The ¹V terms of h¹⁶ with Coulomb repulsion on a sphere: a test of Hund's first rule by pair counting

16 electrons occupy the 22 states of one l = 5 shell, without spin–orbit coupling. With n_λ the number of pairs of orbital angular momentum λ,
H = 100 n₀ + 24 n₁ + 26 n₂ + n₃ + 4 n₄ − 11 n₅ − 5 n₆ − 16 n₇ − 5 n₈ − 14 n₉ + 21 n₁₀,
scaled and rounded from Coulomb repulsion on a sphere's surface, less its monopole part. Bound E, the lowest of the 15 ¹V terms, and compare it with the term that Hund's rules pick.

Bounds are rounded outwards (lower ones down, upper ones up), the certificate's collected terms down, and the distance to Hund's term up. Gaps and percentages come from the printed numbers.

Hund's term ⁷U occurs once and contains the determinant with m = 5, …, −5 up and m = 5, 4, 3, 2, 1 down. That has n₀ = 5/11, n₁ = 48/11, n₂ = 25/11, n₃ = 413/39, n₄ = 45/11, n₅ = 52/3, n₆ = 65/11, n₇ = 420/17, n₈ = 85/11, n₉ ≈ 33.01 and n₁₀ = 105/11, so, from the unrounded numbers, E(⁷U) ≈ −679.57.

Minimizing ⟨H⟩ over mean n_λ ≥ 0, under conditions that every state obeys, bounds E from below. Of the 120 pairs, spin 0 makes Y = n₁ + n₃ + n₅ + n₇ + n₉ = S(S + 1)/2 + 3·16·14/8 = 84 triplets. L = 16 fixes X = 2 n₁ + 6 n₂ + 12 n₃ + 20 n₄ + 30 n₅ + 42 n₆ + 56 n₇ + 72 n₈ + 90 n₉ + 110 n₁₀ at 272 + 16·14·30 = 6992. So E ≥ −1524.0, at n₆ = 152/15, n₇ = 84 and n₈ = 388/15. The squares of the charge and spin multipoles of rank k ≤ 10 can't be negative: G_k = 16 + 2 Σ R_k n_λ ≥ 0 and G′_k = 48 + 2 (Σ_(λ odd) − 3 Σ_(λ even)) R_k n_λ ≥ 0, with the 6j symbol R_k = 11(−1)^λ{5 5 λ; 5 5 k}. The six holes form pairs too. In a channel of w = 2λ + 1 (singlet) or 3(2λ + 1) (triplet) states, reordering the operators counts h_λ = n_λ + w(1 − 2·16/22) ≥ 0 of them, so n₀ ≥ 5/11, n₁ ≥ 45/11, n₂ ≥ 25/11, n₃ ≥ 105/11, n₄ ≥ 45/11, n₅ ≥ 15, n₆ ≥ 65/11, n₇ ≥ 225/11, n₈ ≥ 85/11, n₉ ≥ 285/11 and n₁₀ ≥ 105/11. With v particles unpaired (the seniority), the quasi-spin Casimir gives n₀ = (16 − v)(8 − v)/44. The levels divide into 2 with v = 4 and 13 with v = 6, so n₀ ≤ 12/11.

Each step imposes the violated condition that raises the bound most. Only the closest runners-up are named, and bounds come from the unrounded minima.
1. G₂ = 16 + (390 n₀ + 351 n₁ + 277 n₂ + 176 n₃ + 60 n₄ − 55 n₅ − 149 n₆ − 198 n₇ − 174 n₈ − 45 n₉ + 225 n₁₀)/195 is −100 there. Imposing G₂ ≥ 0 gives E ≥ −1015.4, at n₄ ≈ 29.96, n₅ ≈ 23.68, n₆ ≈ 6.04 and n₉ ≈ 60.32. In its place, n₁₀ ≥ 105/11 would give −1275.9, n₃ ≥ 105/11 would give −1355.0 and n₁ ≥ 45/11 would give −1360.4.
2. G₄ = 16 + (234 n₀ + 156 n₁ + 36 n₂ − 69 n₃ − 107 n₄ − 60 n₅ + 36 n₆ + 96 n₇ + 36 n₈ − 108 n₉ + 36 n₁₀)/117 is −77.4 there. Imposing G₄ ≥ 0 gives E ≥ −738.9, at n₃ ≈ 25.61, n₆ ≈ 25.19, n₇ ≈ 24.05, n₉ ≈ 34.34 and n₁₀ ≈ 10.81. In its place, n₁₀ ≥ 105/11 would give −863.4, G′₉ (which was −53) would give −923.9 and n₁ ≥ 45/11 would give −940.3.
3. Imposing n₅ ≥ 15 gives E ≥ −699.3, at n₃ ≈ 18.34, n₅ = 15, n₆ ≈ 21.37, n₇ ≈ 21.91, n₉ ≈ 28.76 and n₁₀ ≈ 14.63. In its place, G₆ (which was −34) would give −699.9.
4. Imposing n₀ ≥ 5/11 gives E ≥ −671.4, at n₀ = 5/11, n₃ ≈ 17.82, n₅ = 15, n₆ ≈ 21.40, n₇ ≈ 21.56, n₉ ≈ 29.62 and n₁₀ ≈ 14.15. In its place, G₆ (which was −14) would give −685.4.
5. G₆ = 16 + (13260 n₀ + 3978 n₁ − 5066 n₂ − 5032 n₃ + 2040 n₄ + 5015 n₅ − 1271 n₆ − 4878 n₇ + 4614 n₈ − 1665 n₉ + 225 n₁₀)/6630 is −12.2 there. Imposing G₆ ≥ 0 gives E ≥ −658.8, at n₀ = 5/11, n₁ ≈ 6.57, n₃ ≈ 9.28, n₅ = 15, n₆ ≈ 26.12, n₇ ≈ 14.69, n₉ ≈ 38.46 and n₁₀ ≈ 9.42. In its place, G′₃ (which was −39) would give −661.5.
6. Imposing n₂ ≥ 25/11 gives E ≥ −650.6, at n₀ = 5/11, n₁ ≈ 6.92, n₂ = 25/11, n₃ ≈ 6.63, n₅ = 15, n₆ ≈ 25.21, n₇ ≈ 14.75, n₉ ≈ 40.70 and n₁₀ ≈ 8.06. In its place, n₇ ≥ 225/11 would give −652.6.
7. G′₇ = 48 + (19890 n₀ − 442 n₁ − 10098 n₂ + 408 n₃ + 8160 n₄ + 255 n₅ − 7317 n₆ − 2397 n₇ − 3267 n₈ − 255 n₉ − 75 n₁₀)/3315 is −24.8 there. Imposing G′₇ ≥ 0 gives E ≥ −644.3, at n₀ = 5/11, n₁ ≈ 0.418, n₂ = 25/11, n₃ ≈ 19.91, n₅ = 15, n₆ ≈ 6.29, n₇ ≈ 20.62, n₈ ≈ 16.39, n₉ ≈ 28.05 and n₁₀ ≈ 10.59. In its place, n₇ ≥ 225/11 would give −644.4.
8. Imposing n₄ ≥ 45/11 gives E ≥ −644.0, at n₀ = 5/11, n₁ ≈ 4.36, n₂ = 25/11, n₃ ≈ 8.93, n₄ = 45/11, n₅ = 15, n₆ ≈ 15.26, n₇ ≈ 20.49, n₈ ≈ 4.17, n₉ ≈ 35.22 and n₁₀ ≈ 9.75. In its place, n₁ ≥ 45/11 would give −644.0.
9. Imposing n₈ ≥ 85/11 gives E ≥ −642.7, at n₀ = 5/11, n₁ ≈ 2.95, n₂ = 25/11, n₃ ≈ 11.81, n₄ = 45/11, n₅ = 15, n₆ ≈ 11.16, n₇ ≈ 21.76, n₈ = 85/11, n₉ ≈ 32.47 and n₁₀ ≈ 10.29. In its place, G′₃ (which was −20) would give −642.7.
10. Imposing n₁ ≥ 45/11 gives E ≥ −640.5, at n₀ = 5/11, n₁ = 45/11, n₂ = 25/11, n₃ ≈ 10.33, n₄ = 45/11, n₅ = 15, n₆ ≈ 11.98, n₇ ≈ 20.57, n₈ = 85/11, n₉ ≈ 34.01 and n₁₀ ≈ 9.47.
11. G₅ = 16 − (156 n₀ + 78 n₁ − 22 n₂ − 72 n₃ − 40 n₄ + 33 n₅ + 59 n₆ − 6 n₇ − 66 n₈ + 45 n₉ − 9 n₁₀)/78 is −2.54 there. Imposing G₅ ≥ 0 gives E ≥ −638.9, at n₀ = 5/11, n₁ = 45/11, n₂ = 25/11, n₃ ≈ 10.73, n₄ = 45/11, n₅ = 15, n₆ ≈ 10.81, n₇ ≈ 20.49, n₈ ≈ 9.07, n₉ ≈ 33.69 and n₁₀ ≈ 9.30. In its place, G′₃ (which was −3.2) would give −639.6.
12. Imposing n₁₀ ≥ 105/11 gives E ≥ −637.5, at n₀ = 5/11, n₁ = 45/11, n₂ = 25/11, n₃ ≈ 9.68, n₄ = 489/88, n₅ = 15, n₆ ≈ 9.92, n₇ ≈ 21.72, n₈ ≈ 8.25, n₉ ≈ 33.51 and n₁₀ = 105/11.
Now all 31 hold. For a certificate, subtract the conditions with rounded multipliers, collect terms, and give all 120 pairs the lowest coefficient:
H ≥ H − 10.363 G₂ − 2.9479 G₄ − 1.5842 h₅ − 72.217 h₀ − 6.9627 h₂ − 9.8778 h₁ − 1.0107 G₅ − 5.9038 h₁₀ + 10.614 (Y − 84) + 0.0097054 (X − 6992)
≥ −1019.4049 + 3.1826 n₀ + 3.1823 n₁ + 3.1826 n₂ + 3.1827 n₃ + 3.1831 n₄ + 3.1832 n₅ + 3.1834 n₆ + 3.1833 n₇ + 3.1835 n₈ + 3.1831 n₉ + 3.1828 n₁₀
≥ −1019.4049 + 120·3.1823 ≥ −637.6. The unrounded certificate, which isn't printed, proves the stronger −637.5.

The best ¹V vector in 110 determinants, with n_λ ≈ 0.46, 4.30, 2.36, 10.18, 4.52, 16.46, 7.43, 22.34, 10.52, 30.71, 10.71, gives E ≤ −594.4. Its excess of 43.2 over −637.6 comes from the certificate's terms (multiplier times value in the unrounded state), led by 10.363·1.48 for G₂ (36%), 2.9479·3.61 for G₄ (25%), 5.9038·1.17 for h₁₀ (16%), 1.0107·4.71 for G₅ (11%) and 1.5842·1.46 for h₅ (5%). The linear program (9 ms) leaves a gap of 51% of 85.2, that vector's distance to ⁷U. For O cubic in the fermion operators, O†O + OO† ≥ 0 has no three-body part. These T1 and T2 conditions (0.2 s) raise the bound to −618.3 (gap 28%).
So 61.2 ≤ E − E(⁷U) ≤ 85.2, with the lower bound from the run with T1 and T2, whose own certificate isn't printed. The ¹V terms obey Hund's first rule, as is proved from step 4 on.

Lower and upper bounds on the lowest term of each of these types, measured from ⁷U:
term | how many | linear program | + T1, T2 | at most
¹Q | 32 | 47.6 | 63.9 | 82.4
¹R | 22 | 46.2 | 62.4 | 89.6
¹T | 22 | 44.8 | 60.8 | 86.6
¹U | 15 | 43.3 | 60.5 | 83.8
¹V | 15 | 42.0 | 61.2 | 85.2
¹W | 8 | 41.7 | 62.2 | 85.8
¹X | 9 | 42.1 | 63.4 | 75.2
¹Y | 4 | 42.9 | 65.1 | 103.7
¹Z | 4 | 44.2 | 70.4 | 91.4